Extinction rate of a population with infection, drift and death by crowding

Each site of an infinite chain is empty (0) or holds a particle (1). Strings of adjacent sites change as follows:
1 → 0 at rate 1
10 → 11 and 01 → 11 at rate 0.5 each
01 → 10 at rate 1
111 → 101 at rate 2
Bound the gap α above the empty state: the supremum of the rates at which the mean particle number decays exponentially from every finite start.

Bounds are rounded outwards (lower ones down, upper ones up). The percentage width comes from the printed bounds.

Let [w] count the occurrences of a pattern w, with * for any site, and let a prime denote the expected rate of change. Empty sites can be eliminated, as in [10] = [1] − [11]. Then
[1]′ = −[11] − 2[111]
[11]′ = [1] − 4[11] + 2[1*1] − 5[111]
[1*1]′ = 2[11] − 4[1*1] − [111] + 2[1**1] − 1.5[1*11] + 0.5[11*1] − 4[1111]
[111]′ = [11] + [1*1] − 8[111] + 0.5[1*11] + 1.5[11*1] − 5[1111]

Lower bounds. These equations need not close. It is enough to find a combination F, at least a multiple of the particle number, with F′ ≤ −γF in every finite configuration; then α ≥ γ.
- F = [1] has F′ = −[11] − 2[111]. On the configurations 1, 11, 101, 111, 1001, 1011, 1101, 1111, −F′/F is 0, 0.50, 0, 1.33, 0, 0.33, 0.33, 1.75. In general −F′ = [11] + 2[111] ≥ 0, which does not show decay.
- F = 15[1] − 4[11] = 11[1] + 4[01] has F′ = −4[1] + [11] − 8[1*1] − 10[111]. On the configurations 1, 11, 101, 111, 1001, 1011, 1101, 1111, −F′/F is 0.27, 0.27, 0.53, 0.76, 0.27, 0.46, 0.46, 1.02. In general −F′ − 0.26F = 0.1[1] + 0.04[11] + 8[101] + 18[111] ≥ 0, so α ≥ 0.26.
- F = 50[1] − 18[11] − 9[1*1] + 3[111] = 26[1] + 15[01] + 9[001] + 6[011] has F′ = −18[1] + 7[11] + 3[1*1] − 25[111] − 18[1**1] + 15[1*11] + 21[1111]. On the configurations 1, 11, 101, 111, 1001, 1011, 1101, 1111, −F′/F is 0.36, 0.35, 0.36, 0.57, 0.54, 0.38, 0.50, 0.57. In general −F′ − 0.35F = 0.15[1] + 0.5[101] + 5.75[111] + 0.35[0010] + 18[0111] + 18[1001] + 2.65[1011] + 18[1101] ≥ 0, so α ≥ 0.35.

Upper bounds. Ending the process once its particles span more than 3 sites only speeds the decay. The shapes 1, 11, 101, 111 then have the generator G = [[−2,1,0,0], [2,−4,1,1], [2,1,−6,1], [0,2,3,−7]]. The vector f = (36, 40, 27, 26) has −Gf = (32, 35, 24, 21) ≤ 0.889f, so α ≤ 0.889. Widths 2, 4, 6, 9, 12 with f optimized give 1.27, 0.692, 0.526, 0.449, 0.4272 (the last in 4 s).

An F with F′ ≥ −γF likewise gives α ≤ γ. Linear programs over the patterns up to each length, verified in integers, give:
length | α ≥ | α ≤ | seconds
1 | none | 3.00 | 0.2
2 | 0.267 | 1.15 | 0.2
3 | 0.362 | 0.698 | 0.2
4 | 0.403 | 0.559 | 0.2
5 | 0.413 | 0.496 | 0.3
6 | 0.416 | 0.465 | 0.7
8 | 0.4182 | 0.437 | 10

So 0.4182 ≤ α ≤ 0.4272, a width of 2.1% of the upper bound. Of the lengths tried, 2 is the first to prove exponential extinction.